Band bottom of a body-centred tetragonal array of antidots with space group I4/mmm

A particle in the infinite continuum has H = −∇²/(4π²) + V. The cell is spanned by perpendicular vectors of lengths 1, 1 and 1.25, with the extra translation (1/2, 1/2, 1/2). With centres in fractional coordinates, V = 0.2 in a ball of radius 0.28 centred at (0, 0, 1/2); and V = 0 elsewhere. Bound its least energy E₀.

Bounds are rounded outwards (lower ones down, upper ones up), and each term in a sum's upper bound is rounded up. Percentage widths come from the printed numbers.

The balls fill f = 2×(4π/3)×0.28³/1.25 ≈ 0.1471237 of the cell. So ⟨V⟩ ≈ 0.0294247, its variance is σ² ≈ 0.005019, and 0 ≤ E₀ ≤ 0.02943. Wave vectors are listed in the reciprocal basis, so exp(2πi G·r) is periodic for integers G = (h, j, l) with h + j + l even, and |G|² = h² + j² + 0.64l². The ground state is periodic, and every wave but the constant has kinetic energy t = |G|² ≥ 1.64. Temple's bound is ⟨V⟩ − σ²/(1.64 − ⟨V⟩) ≥ 0.02630. Capping all those t at 1.64 lowers H to 1.64 + V minus 1.64 times the projector on the constant. So E is a lower bound if 1.64 + V − E is positive, with harmonic mean at least 1.64. At E = 0.02661 that mean is 1/(0.1471237/1.81339 + 0.8528763/1.61339) ≈ 1.640001.

The Fourier coefficients are V(G) = V f F S, where F = 3(sin x − x cos x)/x³ at x = 2π|G| × radius, and S is the mean of exp(−2πi G·r) over the centres. Let w sum |V(G)|² over a set of equivalent G, so that by Parseval the w total σ². Off the constant, H ≥ t, so by the Schur complement any E below 1.64 with Σ w/(t − E) ≤ ⟨V⟩ − E is a lower bound. Try E = 0.0272, with F and w calculated from unrounded values:

G | count | t | x | F | S | w | w/(t − 0.0272) ≤
(1, 0, 1) | 8 | 1.64 | 2.25 | 0.576 | −1 | 0.002300 | 0.001427
(1, 1, 0) | 4 | 2 | 2.49 | 0.503 | 1 | 0.0008769 | 0.000445
(0, 0, 2) | 2 | 2.56 | 2.81 | 0.402 | 1 | 0.0002795 | 0.000111
(2, 0, 0) | 4 | 4 | 3.52 | 0.200 | 1 | 0.000138 | 0.000035
(1, 1, 2) | 8 | 4.56 | 3.76 | 0.141 | 1 | 0.000138 | 0.000031
(2, 1, 1) | 16 | 5.64 | 4.18 | 0.052 | −1 | 3.76×10⁻⁵ | 0.000007
(2, 0, 2) | 8 | 6.56 | 4.51 | −0.002 | 1 | 2.28×10⁻⁸ | 0.000001
(1, 0, 3) | 8 | 6.76 | 4.57 | −0.011 | −1 | 8.83×10⁻⁷ | 0.000001

The remaining 0.00125, or 25% of σ², has t ≥ 8 and adds at most 0.000157. The total, 0.002215, is under ⟨V⟩ − E ≥ 0.002224, so E₀ ≥ 0.0272, which beats 0.02661.

Now keep all waves below t = Λ, and write [g] for a function's matrix in them. Schur's bound subtracts ([V²] − [V]²)/(Λ − E) from [V]. Capping the kinetic energy at Λ replaces [V] by [1/(Λ + V − E)]⁻¹ − Λ + E, since a positive g is at least [1/g]⁻¹. Either way, E is a lower bound if t plus that matrix has no eigenvalue below E.

waves | Λ | Ritz (upper) | Schur | capped | width/(⟨V⟩ − E₀) | time
1 | 1.64 | 0.0295 | 0.0263 | 0.0266 | 148% | 2 ms
15 | 4 | 0.02759 | 0.02722 | 0.02723 | 18% | 3 ms
59 | 8 | 0.02753 | 0.02737 | 0.02737 | 8.2% | 6 ms
161 | 16 | 0.027481 | 0.027437 | 0.027437 | 2.3% | 25 ms
395 | 29 | 0.027476 | 0.027455 | 0.027456 | 1.0% | 0.2 s
1001 | 52.8 | 0.0274711 | 0.0274634 | 0.0274634 | 0.39% | 2.0 s

So 0.0274634 ≤ E₀ ≤ 0.0274711. The table's percentages take ⟨V⟩ − E₀ as 0.0019536. From 161 waves on, the width falls about as Λ^−1.5. The Ritz state has kinetic energy 0.0018, and 13% of its weight in the balls, which fill 15%.

Second-order perturbation theory has Σw/t ≈ 0.001402 + 0.000438 + 0.000109 + 0.000035 + 0.000030 + 0.000007 + 3×10⁻⁹ + 1×10⁻⁷, plus at most 0.000157. Its energy, in [0.02724, 0.02741], is provably too low.

At other strengths:

V scaled by | ⟨V⟩ | capped, one wave | E₀ from 395 waves
−1 | −0.02942 | −0.03277 | [−0.031654, −0.031631]
0.25 | 0.00736 | 0.00716 | [0.007227, 0.007229]
1 | 0.02942 | 0.02661 | [0.027456, 0.027476]
4 | 0.11770 | 0.08185 | [0.09113, 0.09140]